Weighted Anderson clusters for a spin-½ Heisenberg strip with three sites, one hexagon and one octagon per cell

Each cell n ∈ ℤ has spins aₙ, bₙ and cₙ of length ½ (ħ = 1), and

H = Σₙ [2 (aₙ·bₙ + cₙ·aₙ₊₂ + bₙ·cₙ₊₁) − aₙ·aₙ₊₁].

Bound the ground-state energy per cell, e, by sharing each coupling among its copies in a finite cluster, equally and then optimally.

Gaps come from the printed, rounded bounds.

If the translates of K add up to H, then e is at least K's lowest level. All bounds are verified and rounded outwards. On the consecutive sites b₁, c₁, a₂, b₂, c₂, a₃ (written b₁…a₃), equal shares give

K = 2 (a₂·b₂ + c₁·a₃ + b₁·c₂) − a₂·a₃.

The sectors of K begin at −(9 + 2√21)/4 ≈ −4.5413 for total spin 0 (5 multiplets), −2.75 for 1 (9), −0.75 for 2 (5) and 1.25 for 3 (1). So e ≥ −4.542.

On a₁…a₃, equal shares give

K = a₁·b₁ + a₂·b₂ + 2 (c₁·a₃ + b₁·c₂) − (1/2) (a₁·a₂ + a₂·a₃).

The sectors of K begin at −3.9133 for total spin ½ (14 multiplets), −3.007 for 3/2 (14), −1.107 for 5/2 (6) and 1.25 for 7/2 (1). So e ≥ −3.914.

The lowest multiplet has ⟨a₁·b₁⟩ = −0.24 and ⟨a₂·b₂⟩ = −0.72; ⟨a₁·a₂⟩ = 0.12 and ⟨a₂·a₃⟩ = 0.05. To first order, moving part of a positive coupling to a copy with a higher mean, or of a negative coupling to a copy with a lower mean, raises the level. Optimizing and rounding gives

K = 2 a₁·b₁ + 2 c₁·a₃ − a₂·a₃ + 2 b₁·c₂.

The sectors of K begin at −(9 + 2√7)/4 ≈ −3.573 for total spin ½, −(9 + 2√7)/4 ≈ −3.573 for 3/2, −1.75 for 5/2 and 1.25 for 7/2. So e ≥ −3.573. These shares leave b₂ out altogether.

Matrix-product states of bond dimension χ give e ≤ −1.845 (χ = 2), −2.240 (χ = 4), −2.541 (χ = 8), −2.609 (χ = 16), −2.675 (χ = 32) and −2.692 (χ = 48). For 11 of the 23 clusters tried, picked by their results, the table has the lower bound with equal shares, that level's total spin, and the bound with optimized shares. A gap is the distance to −2.692 as a fraction of |e| ≈ 2.692.

cluster | spins | states | equal shares | total spin | gap | optimized | gap | time
b₁…a₃ | 6 | 64 | −4.542 | 0 | 69% | −4.542 | 69% | 0.01 s
c₁…c₃ | 7 | 128 | −3.425 | ½ | 27% | −3.410 | 27% | 0.02 s
c₁…a₄ | 8 | 256 | −3.501 | 0 | 30% | −3.348 | 24% | 0.05 s
b₁…a₄ | 9 | 512 | −3.141 | ½ | 17% | −3.138 | 17% | 0.04 s
a₁…a₄ | 10 | 1024 | −3.199 | 0 | 19% | −3.060 | 14% | 0.1 s
a₁…b₄ | 11 | 2048 | −3.126 | ½ | 16% | −2.902 | 7.8% | 0.3 s
b₁…c₄ | 11 | 2048 | −3.212 | ½ | 19% | −3.058 | 14% | 0.2 s
c₁…a₅ | 11 | 2048 | −3.201 | ½ | 19% | −3.043 | 13% | 0.2 s
c₁…b₅ | 12 | 4096 | −3.196 | 1 | 19% | −2.900 | 7.7% | 0.4 s
b₁…b₅ | 13 | 8192 | −3.153 | ½ | 17% | −2.899 | 7.7% | 1 s
a₁…b₅ | 14 | 16384 | −3.089 | 1 | 15% | −2.876 | 6.8% | 3 s

So −2.876 ≤ e ≤ −2.692. The lower bound comes from the row a₁…b₅, whose shares are listed below. Optimized, a₁…a₄ already beats the −3.089 of 14 spins with equal shares. On a₁…b₄ optimizing gains 0.224. With the rest kept equal, reweighting aₙ·bₙ, cₙ·aₙ₊₂ and bₙ·cₙ₊₁ alone recovers 91% of the unrounded gain; aₙ·aₙ₊₁ alone, 16% (separate gains need not add up).

On a₁…b₅, the rounded shares below, listed from left to right, prove e ≥ −2.876. At the optimum, some state of the lowest level gives all copies of a term one mean. The means are uncertified.

term | copies' means at equal shares | new shares | common mean at the optimum | trial state
aₙ·bₙ | −0.44, −0.44, −0.14, −0.51, −0.51 | 0.52, 0.49, 0.05, 0.53, 0.41 | −0.457 | −0.429
cₙ·aₙ₊₂ | −0.72, −0.43, −0.43 | 0.05, 1.07, 0.88 | −0.454 | −0.426
aₙ·aₙ₊₁ | 0.17, 0.07, 0.05, 0.09 | −0.09, −0.17, −0.27, −0.47 | 0.101 | 0.082
bₙ·cₙ₊₁ | −0.48, −0.48, −0.73 | 1.06, 0.94, 0 | −0.476 | −0.449

Periodic rings have the uncertified energies per cell −1.7500 for 3 cells (above [−2.876, −2.692]), −2.5800 for 4 (above) and −2.6605 for 5 (above).

With coupling J on aₙ·bₙ, cₙ·aₙ₊₂ and bₙ·cₙ₊₁, the cluster a₁…a₃ has these rounded best shares. The upper bounds use χ ≤ 16.

J | equal-share bound | shares of aₙ·bₙ | aₙ·aₙ₊₁ | e ≥ | e ≤
0.5 | −1.087 | 0.5, 0 | −0.25, −0.75 | −1.025 | −0.748
1 | −2.013 | 1, 0 | −0.25, −0.75 | −1.866 | −1.342
3 | −5.833 | 3, 0 | 0, −1 | −5.303 | −3.898
4 | −7.759 | 4, 0 | 0, −1 | −7.042 | −5.195